Raising a lower bound with T1 and T2 operators, a few at a time: 6 electrons in 6 orbitals of dioxirane with its C–H4 and C–H5 bonds stretched to 2.15 Å

Dioxirane (CH₂O₂, SMILES C1OO1, with its heavy atoms numbered from the left), with its C–H4 and C–H5 bonds stretched from 1.09 to 2.15 Å. Bond lengths in Å: C–O3 1.36. We keep 6 electrons in 6 localized RHF/cc-pVDZ orbitals, and freeze the other 18. Filled in the mean field: 1 = σ(C–O3), 2 = sp(C), 3 = σ(H4–C–H5). Empty: 4 = p(C), 5 = σ*(H4–C–H5), 6 = σ*(C–O3).

Let a_p and b_p remove an up and a down electron from orbital p, and E_pq = a_p†a_q + b_p†b_q. Then H = Σ h_pq E_pq + ½ Σ (pq|rs) (E_pq E_rs − δ_qr E_ps) is defined by these rounded integrals, with h_pq = h_qp and (pq|rs) = (qp|rs) = (rs|pq). Any others are set to zero. That can drop small repulsion integrals. With that and the rounding, this H is only a model of the active space. Energies are in millihartree.
h11 = −3006, h22 = −2480, h33 = −1807, h44 = −2111, h55 = −1717, h66 = −2078, h12 = −159, h15 = −36, h16 = −129, h25 = 339, h26 = −58, h34 = 344, h56 = 28
(11|11) = 811, (11|22) = 369, (11|33) = 254, (11|44) = 421, (11|55) = 251, (11|66) = 670, (22|22) = 527, (22|33) = 334, (22|44) = 454, (22|55) = 350, (22|66) = 438, (33|33) = 336, (33|44) = 329, (33|55) = 350, (33|66) = 276, (44|44) = 484, (44|55) = 333, (44|66) = 463, (55|55) = 383, (55|66) = 279, (66|66) = 643
(12|12) = 14, (13|13) = 4, (14|14) = 14, (15|15) = 8, (16|16) = 169, (23|23) = 69, (24|24) = 58, (25|25) = 84, (26|26) = 44, (34|34) = 81, (35|35) = 139, (36|36) = 6, (45|45) = 76, (46|46) = 27, (56|56) = 15
(11|12) = 31, (11|15) = 40, (11|16) = −97, (11|25) = −82, (11|26) = 60, (11|34) = −100, (11|56) = −46, (22|12) = 6, (22|16) = 88, (22|25) = −120, (22|26) = −28, (22|34) = −91, (22|56) = 19, (33|15) = −11, (33|16) = 37, (33|25) = 6, (33|26) = −6, (33|34) = 8, (33|56) = 8, (44|12) = 15, (44|15) = 2, (44|16) = 73, (44|25) = −87, (44|26) = 4, (44|34) = −97, (44|56) = 3, (55|12) = −3, (55|15) = −12, (55|16) = 37, (55|25) = 6, (55|26) = −12, (55|34) = 25, (55|56) = 13, (66|12) = 24, (66|15) = 27, (66|16) = −12, (66|25) = −111, (66|26) = 30, (66|34) = −117, (66|56) = −23
(12|15) = −4, (12|16) = 16, (12|25) = −6, (12|26) = 21, (12|34) = −10, (12|56) = −10, (13|14) = −5, (13|23) = −3, (13|24) = −7, (13|35) = −12, (13|36) = 4, (13|45) = −5, (13|46) = −8, (14|23) = −13, (14|24) = 12, (14|35) = −8, (14|36) = −8, (14|45) = −12, (14|46) = 16, (15|16) = −24, (15|25) = −8, (15|26) = −5, (15|34) = −8, (16|25) = −34, (16|26) = −7, (16|34) = −30, (16|56) = 18, (23|24) = −27, (23|35) = 71, (23|36) = 7, (23|45) = 66, (23|46) = −11, (24|35) = 27, (24|36) = −7, (24|45) = −14, (24|46) = 18, (25|26) = 12, (25|34) = 70, (25|56) = −6, (26|34) = −3, (26|56) = −24, (34|56) = 2, (35|36) = 4, (35|45) = 87, (36|45) = 6, (36|46) = −12, (45|46) = −8

E₀ is the lowest energy of this finite-basis H for N↑ = 3 up and N↓ = 3 down electrons. Write u_p = a_p†a_p and d_p = b_p†b_p for the occupations. ⟨H⟩ is linear in the moments, the expectation values of normal-ordered products, which make up the reduced density matrices (RDMs). As H is real, we can take the state to be real, so that a product and its adjoint have the same moment. We also average every state over exchanging up and down, so that ⟨d1⟩ = ⟨u1⟩ and so on. Minimizing ⟨H⟩ over all values of the moments that meet a chosen set of necessary conditions is a semidefinite program, and gives a lower bound (the variational 2-RDM method, or bootstrap).

The N-representability conditions that we impose are:
- Sum rules: ⟨(N↑ − 3)X⟩ = ⟨(N↓ − 3)X⟩ = 0, where X is 1, a_p†a_q or b_p†b_q.
- The square O†O has ⟨O†O⟩ ≥ 0 for every real combination O of the operators in a chosen basis, so that their moment matrix ⟨A†B⟩ is positive semidefinite. It has a block for each way of changing N↑ and N↓, up to exchanging them: a†a (with b†b and 1), a†b, aa, ba, a†a†, a†b†, a and a†. Complete blocks give the P (pair), Q (hole pair) and G (particle–hole) conditions.

For a cubic operator O, the three-body terms cancel in the anticommutator {O†, O} = O†O + OO†, which we take as its square. So ⟨{O†, O}⟩ ≥ 0 is one more condition on the same moments (Erdahl). Cubic operators in the basis get blocks of their own, with entries ⟨{A†, B}⟩. The blocks are a†aa (with b†ba) and b†aa, which if complete give the T2 condition, and aaa and baa, which give T1.

This H is small enough to diagonalize, so we do that first. To make a trial state, we take the main kets of the exact lowest state, and optimize and round their amplitudes. This trial state, which we don't normalize, gives an upper bound. In its kets, pq creates the singlet pair a_p†b_q† + a_q†b_p†, and pp creates a_p†b_p†.
ψ = 500|11 22 33⟩ − 239|11 22 55⟩ + 80|11 23 45⟩ − 44|11 33 44⟩ − 43|22 33 66⟩ + 36|11 24 35⟩ + 35|11 44 55⟩ − 29|11 33 55⟩ − 27|11 22 44⟩ + 20|22 55 66⟩ + 16|11 22 34⟩ − 14|13 22 45⟩ − 13|11 25 44⟩ − 12|11 33 66⟩ + 9|16 25 33⟩ − 7|11 33 56⟩ + 7|22 33 56⟩ − 7|23 45 66⟩ + 6|11 34 55⟩ + 6|11 55 66⟩ − 6|12 33 55⟩ − 5|12 33 66⟩ − 5|13 22 46⟩ − 5|14 22 35⟩ + 5|15 22 44⟩ + 5|16 22 33⟩ + 4|12 34 55⟩ + 4|33 44 66⟩ + 3|11 25 66⟩ + 3|12 55 66⟩ − 3|15 22 66⟩ + 3|15 26 33⟩ + 3|16 22 34⟩ − 3|22 33 44⟩ − 3|24 35 66⟩ + 3|33 55 66⟩ − 3|44 55 66⟩ − 2|11 26 55⟩ − 2|11 34 66⟩ + 2|12 44 55⟩ − 2|14 23 56⟩ − 2|16 25 44⟩ − 2|16 33 55⟩ − 2|22 33 55⟩ − 2|22 34 66⟩ + 2|22 36 45⟩ + 2|22 44 55⟩ + 2|22 44 66⟩ − |11 36 45⟩ + |11 44 56⟩ − |12 34 66⟩ + |13 46 55⟩ − |14 26 35⟩ − |15 33 44⟩ − |16 34 55⟩ − |25 33 66⟩ + |25 44 66⟩
Its energy is U ≈ −9392.802, and its correlation energy, counted from its first ket, is 135. The orbitals hold 1.98, 1.91, 1.58, 0.09, 0.42 and 0.02 electrons. By the gap we mean U minus the lower bound, and by a gain or loss a rise or fall of the lower bound. We also use E₀ to judge our progress and decide when to stop.

We start with every linear and quadratic operator in the basis. The bound is then −9403.58.

At each step we look for single operators or small groups that would rule out the current minimizer, and shortlist them, mainly by cheap estimates that use ψ. We try each candidate by solving again, and keep the one that raises the bound most per operator. Those that we show or work through are picked afterwards: the winner, and a sample that favours large gains and violations. Choices are made before rounding, and ties or very near ties are broken arbitrarily. Gains, losses and computed bounds follow from the rounded gaps, so a very small gain or loss shows as zero. Moments, matrix entries, weights and other diagnostics are each rounded from unrounded values, so they can disagree in the last digits, or show as zero when small. Numbers are computed in floating point unless they are called proved. Proved bounds are rounded outwards, and the windows between them come from the printed numbers, as do percentages. By the minimizer we mean the optimal moments, taken near their analytic centre if they aren't unique.

The dual solution is a certificate: it writes ⟨H⟩ as the bound plus nonnegative terms, such as weighted squares. A term's slack is its value in ψ, so the slacks add up to the gap and show where the bound, or ψ, falls short. In a tight certificate, an operator's square can therefore have a large weight only if the operator nearly annihilates ψ. A certificate's split into squares isn't unique, so squares that we quote in different places can come from different splits.

Step 1. The gap is 10.78. We try 33 candidates, and show 6.
Slack in each block or other part of the certificate, leaving out any that rounds to zero: a†a 4.7, a†b 2.3, aa 0.1, ba 1.6, a†a† 0.3, a†b† 1.8.
Terms with most slack, taking at most one from each block: the square of a3†a5 + b3†b5 + 0.99 a5†a4 + 0.99 b5†b4 + … with weight 62 has 0.9; the square of a6†b6 + 0.77 a1†b6 − 0.57 a1†b2 − 0.28 a2†b2 + … with weight 154 has 0.8; the square of b6a6 + 0.34 b4a4 + 0.13 b5a5 − 0.12 b4a3 + … with weight 318 has 0.8.
The off-diagonal moments that lower the minimizer's energy most, relative to ψ, are ⟨a3†a4⟩ = 0.022 (0.028 in ψ; coefficient 1376 in ⟨H⟩, counting every term with this moment), ⟨a2†b2†b5a5⟩ = −0.071 (−0.046 in ψ; coefficient 168 in ⟨H⟩), ⟨a1†b1†b6a6⟩ = −0.094 (−0.085 in ψ; coefficient 338 in ⟨H⟩) and ⟨a3†b3†b4a4⟩ = −0.063 (−0.044 in ψ; coefficient 162 in ⟨H⟩).
Gains from some candidates: b3†b6a1 → 0.03; b2†a5a2, b4†a4a2, b4†a5a3 and b4†a5a4 → 0.71; b2†a5a2 and b4†a5a4 → 0.31; b3†a6a1 → 0.06; b4a6a1 → 0.09; b1a6a4 → 0.03.
A larger group can help where its members can't. So when progress is slow, we may also add many of a block's operators at once, and repeatedly drop those that the certificate needs least. Of the groups along the way that are small enough for one step (never over 14) and keep over 15% of the gain that the pruning starts with, we take the one that gains most per operator. Blocks that are hardly violated or lack fewer than four operators are left out. A dash means that the operators added gain too little to be worth pruning, or that pruning left no such group. In blocks a†aa, b†aa and baa the pruning starts from only 64 of the missing operators.
block | lowest eigenvalue if complete | missing operators | gain from all | group left by pruning | its gain | per operator
a†aa | −0.018 | 306 | 10.32 | b2†b3a2, b4†b3a4, b5†b4a2, b5†b2a4 | 0.42 | 0.11
b†aa | −0.012 | 90 | 7.47 | b2†a3a2, b2†a5a2, b3†a4a2, b3†a5a3, b3†a5a4, b4†a4a3, b4†a5a3, b4†a6a3, b4†a5a4, b5†a4a3, b6†a6a1 | 1.11 | 0.10
aaa | −0.0046 | 20 | 0.54 | a6a2a1, a6a3a1, a6a4a1, a6a5a1, a6a4a2, a6a5a2, a6a4a3, a6a5a3 | 0.38 | 0.048
baa | −0.013 | 90 | 8.89 | b5a3a2, b5a4a2, b3a5a2, b4a5a2, b3a4a3, b2a5a3, b5a5a3, b2a5a4, b5a5a4 | 1.56 | 0.17
We keep b2†a5a2, b4†a4a2, b4†a5a3 and b4†a5a4.

Step 2. The gap is 10.07. We try 48 candidates, and show 4.
Gains from some candidates: b1†a5a1 → 0.03; b1†a4a3 → 0.11; b4†a4a3 and b5†a5a3 → 0.06; b2a4a3 and b3a5a3 → 0.07.
We again add many operators at once and prune them. In blocks a†aa, b†aa and baa the pruning starts from only 64 of the missing operators.
block | lowest eigenvalue if complete | missing operators | gain from all | group left by pruning | its gain | per operator
a†aa | −0.017 | 306 | 9.61 | u2a3, a3†a5a2, a5†a3a2, d2a3, b3†b5a2, d3a3, b3†b2a5, b4†b3a3, d4a3, b4†b5a5, b5†b3a2, b5†b4a2, b5†b2a3, d5a3 | 0.07 | 0.005
b†aa | −0.011 | 86 | 6.76 | b1†a5a1, b2†a3a2, b3†a6a1, b3†a4a2, b3†a5a2, b3†a4a3, b3†a5a3, b4†a4a3, b4†a6a3, b5†a3a2, b5†a5a4, b6†a6a1, b6†a6a5 | 0.86 | 0.066
aaa | −0.0051 | 20 | 0.48 | a6a2a1, a6a3a1, a6a4a1, a6a5a1, a6a4a2, a6a5a2, a6a4a3, a6a5a3 | 0.36 | 0.045
baa | −0.011 | 90 | 8.18 | b3a2a1, b2a3a1, b4a6a1, b2a3a2, b5a3a2, b5a4a2, b3a5a2, b4a5a2, b3a4a3, b4a4a3, b2a5a3, b5a5a3, b2a5a4, b5a5a4 | 1.89 | 0.14
We keep b3a2a1, b2a3a1, b4a6a1, b2a3a2, b5a3a2, b5a4a2, b3a5a2, b4a5a2, b3a4a3, b4a4a3, b2a5a3, b5a5a3, b2a5a4 and b5a5a4.

Step 3. The gap is 8.18. We try 48 candidates, and show 4.
Gains from some candidates: a6a4a1 and a6a4a2 → 0.02; b6a4a1 → 0.13; b5a3a1 → 0.13; b1a3a2 → 0.11.
We again add many operators at once and prune them. In blocks a†aa, b†aa and baa the pruning starts from only 64 of the missing operators.
block | lowest eigenvalue if complete | missing operators | gain from all | group left by pruning | its gain | per operator
a†aa | −0.015 | 306 | 7.72 | – | – | –
b†aa | −0.0093 | 86 | 5.10 | b2†a6a1, b2†a6a2, b2†a4a3, b3†a3a2, b3†a4a2, b3†a5a3, b4†a3a2, b4†a6a3, b5†a2a1, b6†a6a1, b6†a6a2, b6†a6a3, b6†a6a4, b6†a6a5 | 1.03 | 0.074
aaa | −0.0047 | 20 | 0.24 | – | – | –
baa | −0.010 | 76 | 6.29 | b2a2a1, b6a2a1, b6a6a1, b4a3a2, b4a4a2, b5a5a2, b6a6a2, b4a5a4 | 0.83 | 0.10
We keep b6a4a1, which takes three electrons from σ(C–O3), p(C) and σ*(C–O3).

If a square averages to −v at the minimizer, forcing it up to zero should raise the bound by about kv²/2, where k is its stiffness. A new operator often gains more than that, since it allows other squares too. One extra solve gives the stiffness of every square: 1/k = gᵀ(∇²Φ)⁻¹g, where g is the gradient of that average with respect to the independent moments, and Φ = −μ Σ log det is the interior-point solver's barrier, summed over the blocks and scalar inequalities, at the central path's point with μ = gap/200.

Step 4. The gap is 8.05. We try 49 candidates, and show 11.
Slack by part: a†a 2.7, a†b 1.4, ba 1.5, a†a† 0.2, a†b† 1.5, b†aa 0.1, baa 0.7.
(a) The minimizer has ⟨u2u5⟩ = 0.173 (0.178 in ψ). For A = a5a3a2 and B = a5a3a1,
⟨{A†, A}⟩ = 1 − ⟨u2⟩ − ⟨u3⟩ − ⟨u5⟩ + ⟨u2u3⟩ + ⟨u2u5⟩ + ⟨u3u5⟩ = 0.0008
⟨{A†, B}⟩ = −⟨a1†a2⟩ + ⟨u3a1†a2⟩ + ⟨u5a1†a2⟩ = 0.0069, ⟨{B†, B}⟩ = 1 − ⟨u1⟩ − ⟨u3⟩ − ⟨u5⟩ + ⟨u1u3⟩ + ⟨u1u5⟩ + ⟨u3u5⟩ = 0.023
So O = A − 0.3B has ⟨{O†, O}⟩ = −0.0013, against 0.00070 in ψ.
Adding a5a3a1 and a5a3a2 would give the enlarged matrix the lowest eigenvalue −0.0011, whose eigenvector's square has stiffness 28000, which suggests a gain of 0.02. They gain 0.02, though neither helps alone.
(b) The minimizer has ⟨u4⟩ = 0.048 (0.044 in ψ) and ⟨a2†a6⟩ = 0.005 (0.001 in ψ; coefficient −232 in ⟨H⟩). For A = b4a6a1, B = b4a2a1, C = b2a4a1 and D = b3a2a1,
⟨{A†, A}⟩ = 1 − ⟨u1⟩ − ⟨u4⟩ − ⟨u6⟩ + ⟨u1u6⟩ + ⟨u1d4⟩ + ⟨u4d6⟩ = 0.0013
⟨{A†, B}⟩ = −⟨a2†a6⟩ + ⟨u1a2†a6⟩ + ⟨d4a2†a6⟩ = −0.0030, ⟨{B†, B}⟩ = 1 − ⟨u1⟩ − ⟨u2⟩ − ⟨u4⟩ + ⟨u1u2⟩ + ⟨u1d4⟩ + ⟨u2d4⟩ = 0.0137
⟨{A†, C}⟩ = ⟨a2†b4†b6a4⟩ = −0.0010, ⟨{B†, C}⟩ = ⟨a2†b4†b2a4⟩ = −0.0094, ⟨{C†, C}⟩ = 1 − ⟨u1⟩ − ⟨u2⟩ − ⟨u4⟩ + ⟨u1u4⟩ + ⟨u1d2⟩ + ⟨u2d4⟩ = 0.0145
⟨{A†, D}⟩ = ⟨a2†b3†b4a6⟩ = 0.013, ⟨{B†, D}⟩ = −⟨a3†a4⟩ + ⟨d1a3†a4⟩ + ⟨d2a3†a4⟩ = 0.025, ⟨{C†, D}⟩ = ⟨a2†b3†b2a4⟩ = 0.002, ⟨{D†, D}⟩ = 1 − ⟨u1⟩ − ⟨u2⟩ − ⟨u3⟩ + ⟨u1u2⟩ + ⟨u1d3⟩ + ⟨u2d3⟩ = 0.78
So O = A + 0.5B + 0.4C − 0.03D has ⟨{O†, O}⟩ = −0.0014, against 0.0025 in ψ.
Adding b4a2a1 and b2a4a1 would give eigenvalue −0.0040 and stiffness 20000, so we expect 0.16. They gain 0.30, and separately they gain 0.13 and 0.05.
(c) The minimizer has ⟨u6d6⟩ = 0.012 (0.008 in ψ) and ⟨u5d6⟩ = 0.0052 (0.0023 in ψ). For A = b6†a6a5,
⟨{A†, A}⟩ = ⟨u6⟩ + ⟨u5u6⟩ − ⟨u5d6⟩ − ⟨u6d6⟩ = −0.0009
So O = A has ⟨{O†, O}⟩ = −0.00090, against 0.00069 in ψ.
Adding b6†a6a5 would give eigenvalue −0.0012 and stiffness 22000, so we expect 0.02. It gains 0.03.
Gains from other candidates: b4†a6a3 and b6†a6a1 → 0.26; b6†a4a3 → 0.01; a5a3a1, a5a3a2 and a6a4a2 → 0.03; b5a3a1 → 0.11; b5a4a1 → 0.05; b1a3a2 → 0.11; b1a5a3 → 0.10; b1a5a4 → 0.03.
We keep b4a2a1 and b2a4a1. Since b2a4a1 takes an electron from the nearly empty p(C), and its adjoint puts an electron into the nearly full σ(C–O3), both nearly annihilate ψ, and its square averages to only 0.015 there. The new certificate has b2a4a1 in the square of b3a4a3 + 0.94 b4a5a2 − 0.74 b4a6a1 − 0.54 b2a4a1 − 0.42 b5a5a4 + …, with weight 37, and its cross terms with b2a4a1 supply −17 of the coefficient −32 of ⟨a1†b2†b5a5⟩ in ⟨H⟩.

Step 5. The gap is 7.75. We try 48 candidates, and show 6.
Terms with most slack: the square of b4a4 + 0.6 b6a6 − 0.25 b4a3 − 0.25 b3a4 + … with weight 183 has 0.8; the square of a6†b6 + 0.93 a1†b6 − 0.49 a1†b2 − 0.22 a2†b2 + … with weight 182 has 0.7; the square of a1†a6 + b1†b6 + 0.65 d2 − 1.88 + … with weight 201 has 0.7.
Off the diagonal, the energy is lowered most by ⟨a3†a4⟩ = 0.0257 (0.0277 in ψ; coefficient 1376 in ⟨H⟩), ⟨a2†b2†b6a6⟩ = −0.048 (−0.022 in ψ; coefficient 88 in ⟨H⟩), ⟨a1†b1†b6a6⟩ = −0.091 (−0.085 in ψ; coefficient 338 in ⟨H⟩) and ⟨a1†b3†b4a6⟩ = 0.028 (0.013 in ψ; coefficient −120 in ⟨H⟩).
The minimizer has ⟨u4⟩ = 0.048 (0.044 in ψ) and ⟨a2†b3†b4a6⟩ = 0.012 (0.000 in ψ; coefficient −12 in ⟨H⟩). For A = b6a4a1, B = b5a4a1, C = b2a3a1 and D = b3a2a1,
⟨{A†, A}⟩ = 1 − ⟨u1⟩ − ⟨u4⟩ − ⟨u6⟩ + ⟨u1u4⟩ + ⟨u1d6⟩ + ⟨u4d6⟩ = 0.0016
⟨{A†, B}⟩ = −⟨a5†a6⟩ + ⟨d1a5†a6⟩ + ⟨d4a5†a6⟩ = 0.0023, ⟨{B†, B}⟩ = 1 − ⟨u1⟩ − ⟨u4⟩ − ⟨u5⟩ + ⟨u1u4⟩ + ⟨u1d5⟩ + ⟨u4d5⟩ = 0.0317
⟨{A†, C}⟩ = ⟨a2†b3†b4a6⟩ = 0.0122, ⟨{B†, C}⟩ = ⟨a2†b3†b4a5⟩ = −0.130, ⟨{C†, C}⟩ = 1 − ⟨u1⟩ − ⟨u2⟩ − ⟨u3⟩ + ⟨u1u3⟩ + ⟨u1d2⟩ + ⟨u2d3⟩ = 0.77
⟨{A†, D}⟩ = ⟨a2†b3†b6a4⟩ = 0.004, ⟨{B†, D}⟩ = ⟨a2†b3†b5a4⟩ = −0.070, ⟨{C†, D}⟩ = ⟨a2†b3†b2a3⟩ = 0.02, ⟨{D†, D}⟩ = 1 − ⟨u1⟩ − ⟨u2⟩ − ⟨u3⟩ + ⟨u1u2⟩ + ⟨u1d3⟩ + ⟨u2d3⟩ = 0.78
So O = A − 0.7B − 0.14C − 0.07D has ⟨{O†, O}⟩ = −0.0031, against 0.0053 in ψ.
Adding b5a4a1 would give eigenvalue −0.0036 and stiffness 11000, so we expect 0.07. It gains 0.09.
Other candidates:
add | lowest eigenvector of the enlarged matrix | eigenvalue −v | eigenvector's square in ψ | k | kv²/2 | gain
b3†a5a3 | 0.7 b2†a5a2 − 0.5 b4†a5a3 + 0.4 b3†a5a3 − 0.2 b4†a4a2 + … | −0.0013 | 0.00084 | 28000 | 0.02 | 0.03
a5a4a1, a6a4a1, a6a4a2 | 0.9 a6a4a1 − 0.4 a5a4a1 + 0.3 a6a4a2 | −0.0026 | 0.0017 | 14000 | 0.05 | 0.04
b1a3a1 | 0.6 b6a4a1 + 0.6 b4a6a1 − 0.2 b5a5a3 − 0.04 b1a3a1 + … | −0.0010 | 0.0022 | 67000 | 0.03 | 0.06
b4a5a1 | 0.6 b4a6a1 − 0.5 b4a5a1 − 0.4 b4a5a2 − 0.2 b5a3a2 + … | −0.0030 | 0.0022 | 15000 | 0.07 | 0.15
b4a5a1, b6a4a2, b4a6a2 | 0.6 b4a6a1 − 0.5 b4a5a1 − 0.3 b4a5a2 + 0.3 b4a6a2 + … | −0.0054 | 0.0023 | 7700 | 0.11 | 0.30
We keep b4a5a1, which takes three electrons from σ(C–O3), p(C) and σ*(H4–C–H5).

Step 6. The gap is 7.60. We try 30 candidates, and show 9.
The minimizer has ⟨u6d6⟩ = 0.012 (0.008 in ψ) and ⟨a1†b4†b6a3⟩ = 0.006 (0.001 in ψ; coefficient −32 in ⟨H⟩). For A = b6†a6a1 and B = b4†a6a3,
⟨{A†, A}⟩ = ⟨u6⟩ + ⟨u1u6⟩ − ⟨u1d6⟩ − ⟨u6d6⟩ = 0
⟨{A†, B}⟩ = −⟨a1†b4†b6a3⟩ = −0.0055, ⟨{B†, B}⟩ = ⟨u4⟩ + ⟨u3u6⟩ − ⟨u3d4⟩ − ⟨u4d6⟩ = 0.018
So O = A + 0.3B has ⟨{O†, O}⟩ = −0.0017, against 0.0015 in ψ.
Adding b4†a6a3 and b6†a6a1 would give eigenvalue −0.0021 and stiffness 56000, so we expect 0.12. They gain 0.26, and separately they gain 0.02 and 0.00.
Other candidates:
add | eigenvector | −v | in ψ | k | kv²/2 | gain
b6a2a1 | b6a2a1 | −0.00095 | 0.00064 | 25000 | 0.01 | 0.01
b6a3a1 | 0.6 b6a3a1 − 0.4 b6a4a1 + 0.4 b4a5a1 − 0.3 b3a5a2 + … | −0.0011 | 0.0020 | 33000 | 0.02 | 0.05
b5a4a1 | 0.6 b5a4a1 + 0.4 b5a5a3 − 0.3 b6a4a1 + 0.3 b5a4a2 + … | −0.0036 | 0.0029 | 21000 | 0.14 | 0.24
b3a5a1 | 0.5 b4a6a1 − 0.5 b3a5a2 + 0.4 b3a5a1 − 0.3 b5a5a3 + … | −0.0019 | 0.0017 | 6700 | 0.01 | 0.08
b1a4a2 | 0.5 b2a5a4 − 0.4 b2a5a3 + 0.3 b3a5a2 − 0.2 b1a4a2 + … | −0.00068 | 0.0018 | 27000 | 0.01 | 0.04
b4a6a2 | 0.5 b4a5a1 − 0.5 b4a6a1 − 0.4 b3a5a2 − 0.4 b4a6a2 + … | −0.0022 | 0.0024 | 11000 | 0.03 | 0.09
b5a6a3 | 0.5 b5a3a2 + 0.4 b5a5a3 + 0.4 b5a6a3 − 0.4 b4a6a1 + … | −0.0027 | 0.0026 | 11000 | 0.04 | 0.14
b1a5a4 | 0.5 b3a4a3 + 0.5 b2a5a4 − 0.3 b4a5a2 + 0.3 b1a5a4 + … | −0.00074 | 0.0018 | 53000 | 0.01 | 0.05
We keep b5a4a1, which takes three electrons from σ(C–O3), p(C) and σ*(H4–C–H5). The new certificate has b5a4a1 in the square of b5a5a3 + 0.75 b4a5a2 − 0.62 b6a4a1 + 0.41 b2a5a4 + 0.34 b5a4a1 + …, with weight 97, and its cross terms with b5a4a1 supply −27 of the coefficient −32 of ⟨a1†b5†b2a5⟩ in ⟨H⟩.

Step 7. The gap is 7.36. We try 48 candidates, and show 7.
The minimizer has ⟨u4d4⟩ = 0.017 (0.013 in ψ) and ⟨u4d5⟩ = 0.0327 (0.0304 in ψ). For A = b2†a5a2, B = b4†a5a4, C = b4†a4a2 and D = b5†a5a1,
⟨{A†, A}⟩ = ⟨u2⟩ + ⟨u2u5⟩ − ⟨u2d2⟩ − ⟨u2d5⟩ = 0.00975
⟨{A†, B}⟩ = −⟨a2†b4†b2a4⟩ = 0.00915, ⟨{B†, B}⟩ = ⟨u4⟩ + ⟨u4u5⟩ − ⟨u4d4⟩ − ⟨u4d5⟩ = 0.00904
⟨{A†, C}⟩ = −⟨a2†b4†b5a4⟩ = 0.0022, ⟨{B†, C}⟩ = −⟨u4a2†a5⟩ + ⟨d4a2†a5⟩ = −0.0017, ⟨{C†, C}⟩ = ⟨u4⟩ + ⟨u2u4⟩ − ⟨u2d4⟩ − ⟨u4d4⟩ = 0.041
⟨{A†, D}⟩ = −⟨a1†b2†b5a2⟩ = 0.0037, ⟨{B†, D}⟩ = −⟨a1†b4†b5a4⟩ = 0.0001, ⟨{C†, D}⟩ = 0, ⟨{D†, D}⟩ = ⟨u5⟩ + ⟨u1u5⟩ − ⟨u1d5⟩ − ⟨u5d5⟩ = 0.034
So O = A − B − 0.1C − 0.1D has ⟨{O†, O}⟩ = −0.00026, against 0.0022 in ψ.
Adding b5†a5a1 would give eigenvalue −0.00032 and stiffness 120000, so we expect 0.01. It gains 0.02.
Other candidates:
add | eigenvector | −v | in ψ | k | kv²/2 | gain
b6†b2a6 | b6†b2a6 | −0.00091 | 0.0011 | 33000 | 0.01 | 0.02
b6†a6a5 | 0.8 b6†a6a5 − 0.4 b4†a5a4 + 0.4 b2†a5a2 − 0.1 b4†a5a3 + … | −0.0018 | 0.00051 | 25000 | 0.04 | 0.06
b5a3a1 | 0.5 b5a3a1 + 0.5 b5a5a3 − 0.4 b5a3a2 + 0.3 b6a4a1 + … | −0.0030 | 0.0020 | 6100 | 0.03 | 0.10
b3a6a1, b2a6a3 | 0.6 b3a6a1 − 0.4 b4a6a1 + 0.4 b5a4a1 − 0.3 b2a4a1 + … | −0.0024 | 0.0020 | 35000 | 0.10 | 0.22
b6a4a2 | 0.6 b6a4a1 + 0.3 b6a4a2 + 0.3 b5a3a2 + 0.3 b3a4a3 + … | −0.0014 | 0.0019 | 28000 | 0.03 | 0.06
b6a5a3 | 0.5 b6a4a1 − 0.4 b5a3a2 − 0.4 b3a5a2 − 0.3 b6a5a3 + … | −0.0019 | 0.0026 | 26000 | 0.05 | 0.09
We keep b3a6a1 and b2a6a3.

Step 8. The gap is 7.14. We try 48 candidates, and show 13.
(a) The minimizer has ⟨u4d4⟩ = 0.017 (0.013 in ψ) and ⟨u4d5⟩ = 0.0326 (0.0304 in ψ). For A = b2†a5a2, B = b4†a5a4 and C = b1†a5a1,
⟨{A†, A}⟩ = ⟨u2⟩ + ⟨u2u5⟩ − ⟨u2d2⟩ − ⟨u2d5⟩ = 0.0100
⟨{A†, B}⟩ = −⟨a2†b4†b2a4⟩ = 0.00898, ⟨{B†, B}⟩ = ⟨u4⟩ + ⟨u4u5⟩ − ⟨u4d4⟩ − ⟨u4d5⟩ = 0.0086
⟨{A†, C}⟩ = −⟨a1†b2†b1a2⟩ = −0.0020, ⟨{B†, C}⟩ = −⟨a1†b4†b1a4⟩ = 0.0012, ⟨{C†, C}⟩ = ⟨u1⟩ + ⟨u1u5⟩ − ⟨u1d1⟩ − ⟨u1d5⟩ = 0.0045
So O = A − B + 0.6C has ⟨{O†, O}⟩ = −0.0016, against 0.0019 in ψ.
Adding b1†a5a1 would give eigenvalue −0.00083 and stiffness 40000, so we expect 0.01. It gains 0.04.
(b) The minimizer has ⟨a3†b5†b4a6⟩ = 0.005 (0.000 in ψ; coefficient 24 in ⟨H⟩) and ⟨u4⟩ = 0.0473 (0.0441 in ψ). For A = b6a4a1, B = b4a6a1 and C = b5a3a1,
⟨{A†, A}⟩ = 1 − ⟨u1⟩ − ⟨u4⟩ − ⟨u6⟩ + ⟨u1u4⟩ + ⟨u1d6⟩ + ⟨u4d6⟩ = 0.0013
⟨{A†, B}⟩ = ⟨a4†b6†b4a6⟩ = 0.0007, ⟨{B†, B}⟩ = 1 − ⟨u1⟩ − ⟨u4⟩ − ⟨u6⟩ + ⟨u1u6⟩ + ⟨u1d4⟩ + ⟨u4d6⟩ = 0.0018
⟨{A†, C}⟩ = ⟨a3†b5†b6a4⟩ = −0.0042, ⟨{B†, C}⟩ = ⟨a3†b5†b4a6⟩ = 0.0048, ⟨{C†, C}⟩ = 1 − ⟨u1⟩ − ⟨u3⟩ − ⟨u5⟩ + ⟨u1u3⟩ + ⟨u1d5⟩ + ⟨u3d5⟩ = 0.012
So O = A − B + 0.7C has ⟨{O†, O}⟩ = −0.0050, against 0.0085 in ψ.
Adding b5a3a1 would give eigenvalue −0.0048 and stiffness 4200, so we expect 0.05. It gains 0.14.
Gains from other candidates: b6†b2a6 → 0.02; b1†a6a2 and b2†a2a1 → 0.05; b5†a5a1 → 0.04; b6†a6a5 → 0.06; a5a3a1, a5a3a2 and a6a3a2 → 0.03; b6a2a1, b2a6a1 and b5a6a2 → 0.04; b3a5a1 → 0.04; b2a4a2 → 0.05; b5a6a3 → 0.08; b1a6a4 → 0.05; b2a6a4 → 0.04.
We keep b5a3a1, which takes three electrons from σ(C–O3), σ(H4–C–H5) and σ*(H4–C–H5). The new certificate has b5a3a1 in the square of b4a5a2 + 0.76 b5a5a3 − 0.58 b3a5a2 + 0.3 b5a3a1 + …, with weight 61, and its cross terms with b5a3a1 supply −28 of the coefficient −48 of ⟨d5a1†a5⟩ in ⟨H⟩.

With 26 operators added, the bound is −9399.80 and the gap is 7.00. We stop here, after trying one more step and undoing it, because its best candidate, b2a2a1, b6a2a1, b2a6a1, b6a6a1, b2a4a2, b3a4a2, b4a4a2, b6a4a2, b2a5a2, b5a5a2, b6a6a2, b4a5a4, b1a6a4 and b6a6a4, found by adding many operators at once and pruning them, would gain 1.22, which is only 0.087 per operator.

To judge what completing one block would gain, we can add up kv²/2 over the negative eigenvectors that it would have at the last minimizer:
block | lowest eigenvalue | Σ kv²/2 | gain
a†aa | −0.013 | 23 | 6.54
b†aa | −0.0069 | 3.5 | 4.14
aaa | −0.0043 | 0.23 | 0.26
baa | −0.0077 | 4.4 | 5.11
Completing every cubic block would leave a gap of 0.458.

To see which of the first 7 choices still matter, we take each out of the final basis in turn:
operators | gain when added | loss if removed now
b2†a5a2, b4†a4a2, b4†a5a3, b4†a5a4 | 0.71 | 0.22
b3a2a1, b2a3a1, b4a6a1, b2a3a2, b5a3a2, b5a4a2, b3a5a2, b4a5a2, b3a4a3, b4a4a3, b2a5a3, b5a5a3, b2a5a4, b5a5a4 | 1.89 | 3.05
b6a4a1 | 0.13 | 0.21
b4a2a1, b2a4a1 | 0.30 | 0.57
b4a5a1 | 0.15 | 0.33
b5a4a1 | 0.24 | 0.37
b3a6a1, b2a6a3 | 0.22 | 0.26

A cheaper search takes the candidate with the highest score per operator at each step, without trying the others. Let −v be the lowest eigenvalue that the candidate's block would have at the minimizer, and s the average in ψ of that eigenvector's square. From the same start, each score picks up to 18 operators, and stops sooner if it finds no candidate that fits. These are its picks, and the gap after each:
By the violation v: b2†a5a2 and b4†a5a4 → 10.47; b4†a4a2 and b4†a5a3 → 10.07; b3†a4a2 → 10.04; b1†a4a3 → 9.93; b1†a5a2 → 9.84; b1†a5a1 → 9.74; b3†a5a3 → 9.63; b2†a3a2 and b5†a5a3 → 9.53; b4†a4a3 → 9.49; b5†a5a2 → 9.41; b6†a6a5 → 9.27; a6a2a1 → 9.18; a5a3a1 and a5a3a2 → 9.03; b3†a6a1 → 8.95.
By the relative violation v/(v + s): b3†a6a1 → 10.72; b4a6a1 → 10.66; a6a2a1 → 10.65; a4a3a2 → 10.64; b4a6a2 → 10.48; b6†a6a4 → 10.47; b2a6a1 → 10.43; b1a6a2 → 10.42; b6a2a1 → 10.40; b1a6a1 → 10.33; b2a6a2 → 10.25; a6a4a1 → 10.21; a6a4a2 → 10.03; b6†a6a5 → 10.02; a5a4a2 → 9.98; b1a3a1 → 9.83; a6a3a1 → 9.80; b6a6a1 → 9.74.
By their product v²/(v + s): b2†a5a2 and b4†a5a4 → 10.47; b4†a4a2 and b4†a5a3 → 10.07; a5a2a1, a4a3a1 and a4a3a2 → 9.94; b3†a5a3 → 9.90; b5†a5a2 → 9.83; b6†a6a5 → 9.77; b4†a4a3 and b5†a5a3 → 9.71; b2†a3a2 → 9.61; b2†a5a3, b3†a5a2 and b5†a3a2 → 9.42; b3†a4a3 → 9.35; b1†a5a1 → 9.29.
By the estimate kv²/2, capped at gap × v/(v + s): b2†a5a2 and b4†a5a4 → 10.47; b4†a4a2 and b4†a5a3 → 10.07; a5a2a1, a4a3a1 and a4a3a2 → 9.94; b1†a4a3 → 9.81; b1†a6a5 → 9.71; b6†a6a1 → 9.44; b4†a6a3 → 9.14; a5a3a1, a5a3a2 and a6a3a2 → 8.92; b6†a6a5 → 8.80; b3†a4a2, b3†a5a4 and b5†a4a3 → 8.54.
The search above, which also added many operators at once and pruned them, left 8.18 after 18 operators.

The sum-of-squares certificate for the conditions that we chose, rounded to rational numbers and verified in exact arithmetic, proves E₀ ≥ −9399.81. These are some of its main squares:
weight | operator | slack
261 | u2 + 0.94 u3 + 0.93 u5 − 1.73 + … | 0.4
237 | d3 + 0.99 d5 + 0.94 d2 − 2.11 + … | 0.4
257 | b3a4a3 + 0.45 b5a5a3 + 0.41 b5a4a2 − 0.4 b5a5a4 + … | 0.2
168 | b5a5a3 + 0.66 b4a5a2 + 0.48 b3a5a2 + 0.45 b5a4a2 + … | 0.2
117 | b5a3a2 + 0.9 b3a5a2 + 0.34 b5a4a2 + 0.23 b2a4a1 + … | 0.1
62 | b2a5a4 − 0.68 b4a6a1 + 0.52 b5a4a2 + 0.49 b3a6a1 + … | 0.2
To see why u2 and the constant go together, note that u2|11 22 33⟩ = |11 22 33⟩. So this ket of ψ is annihilated by u2 − 1. Its square averages to 0.043 in ψ, against 1.0 for u2 alone.
Note that (b3a4a3)†|11 22 55⟩ = −(b5a5a4)†|11 22 33⟩. These kets have amplitudes −239 and 500 in ψ, so they cancel in the adjoint of b3a4a3 − 0.48 b5a5a4. Its square averages to 0.0027 in ψ, against 0.18 for b3a4a3 alone.
Since b2a5a4 takes an electron from the nearly empty p(C), and its adjoint puts an electron into the nearly full sp(C), both nearly annihilate ψ, and its square averages to only 0.010 there.

With the trial state, we have proved −9399.81 ≤ E₀ ≤ −9392.80, a window of 7.01, or 5.2% of ψ's correlation energy. Our earlier diagonalization gave E₀ ≈ −9393.04, so the lower bound is off by 6.77 and the upper by 0.24.